Ring puckering of 1,3-dihydroisobenzofuran

Let x measure the puckering of the five-membered ring in 1,3-dihydroisobenzofuran (SMILES c1ccc2c(c1)COC2), as mass-weighted distance from planarity along a relaxed path, in units of 1.4 √u Å. In cm⁻¹, on the whole line,

H = −8.6 d²/dx² + V, V = −253.9x² + 195.3x⁴.

V was fitted to MP2/def2-TZVP energies for |x| ≤ 1.4 (rms error 4 cm⁻¹); the rounded numbers define H. Bound the lowest even and odd levels, E₀ and E₁, and their difference δ. All claims are about this model, not about experiment.

Bounds, including derived ones and any figure marked "at most", are rounded outwards (lower ones down, upper ones up). Widths, ratios and the percentage come from the printed numbers.

V has minima of −82.52 at x = ±0.806, with harmonic quantum 132.2. A tangent to V as a function of x² is an oscillator that lies under it:

V ≈ −85.85 + 5.0678x² + 195.3(x² − 0.663)².

Dropping the last term gives E₀ ≥ −79.3, from −85.85 + √(8.6·5.0678). That falls short of the best upper bound below by 94% of the zero-point energy, 50.88. The tangent at x² = 0.74 gives E₁ ≥ −54.8, from −106.95 + 3√(8.6·35.144).

Bazley and Fox keep part of what was dropped: R² ≥ RPR for any projector P. For that take

V = −1124.928 + 683.54x² + 195.3(x² − 2.4)².

Its oscillator has states |n⟩ at −1124.928 + 76.6710(2n + 1), and R = x² − 2.4 has ⟨n|R|n⟩ = 0.05608(2n + 1) − 2.4 and ⟨n + 2|R|n⟩ = 0.05608√((n + 1)(n + 2)). The rest of V is 195.3R². With P on the first N states of a given parity, only finitely many levels move. For N = 1, R|0⟩ = −2.344|0⟩ + 0.07931|2⟩, so the even block is

[24.71, −36.31; −36.31, −740.34],

with lowest eigenvalue at least −742.1; the first unmoved even level is −434.9. The smaller of the two bounds E₀, and is still below the tangent bound. Upper ends in the table are Ritz values in the same N + 1 states.

N | E₀ | E₁ | δ | width/final δ | time
1 | [−743, −5] | [−590, 17] | [−585, 760] | 91 | 8 ms
2 | [−439, −22] | [−290, −9] | [−268, 430] | 47 | 8 ms
4 | [−31.76, −31.59] | [−17.12, −16.88] | [14.47, 14.88] | 0.028 | 8 ms
6 | [−31.6526, −31.6435] | [−16.8900, −16.8882] | [14.753, 14.765] | 0.00081 | 8 ms
8 | [−31.644371, −31.644286] | [−16.888453, −16.888423] | [14.75583, 14.75595] | 8.1×10⁻⁶ | 10 ms
10 | [−31.64429404, −31.64429325] | [−16.88842598, −16.88842565] | [14.755867, 14.755869] | 1.4×10⁻⁷ | 10 ms

The two brackets separate at N = 4. At N = 4 the lower bound on E₀ is off by at most 0.12 and the upper one by at most 0.055. The last row also gives E₂ in [57.916301, 57.916309] and E₃ in [127.45791, 127.45793]. Since E₀ < V(0) = 0, the ground state of 1,3-dihydroisobenzofuran dips at planarity; the higher eigenvalues of the last row's matrices show that exactly 2 levels lie below the barrier. The splitting is 442.36 to 442.37 GHz. E₃ − E₂ is 4.7 times δ. The semiclassical estimate 132.2·exp(−0.564)/√(eπ) = 25.7, with the barrier integral at the harmonic level, is 1.74 times δ.

With the same V and other masses, and R chosen afresh for each:

change | kinetic coefficient | N | E₀ | δ | lower end/14.755867
D for H throughout | 6.72 | 8 | [−35.2526, −35.2525] | [9.5796, 9.5797] | 0.649
T for H throughout | 5.59 | 10 | [−37.9232, −37.9231] | [6.6753, 6.6754] | 0.452

Gaps and ratios use the printed bounds unless stated. Intermediate decimals and uncertified values are each rounded from full precision. The final bounds are the row N = 10, and the worked block is the row N = 1.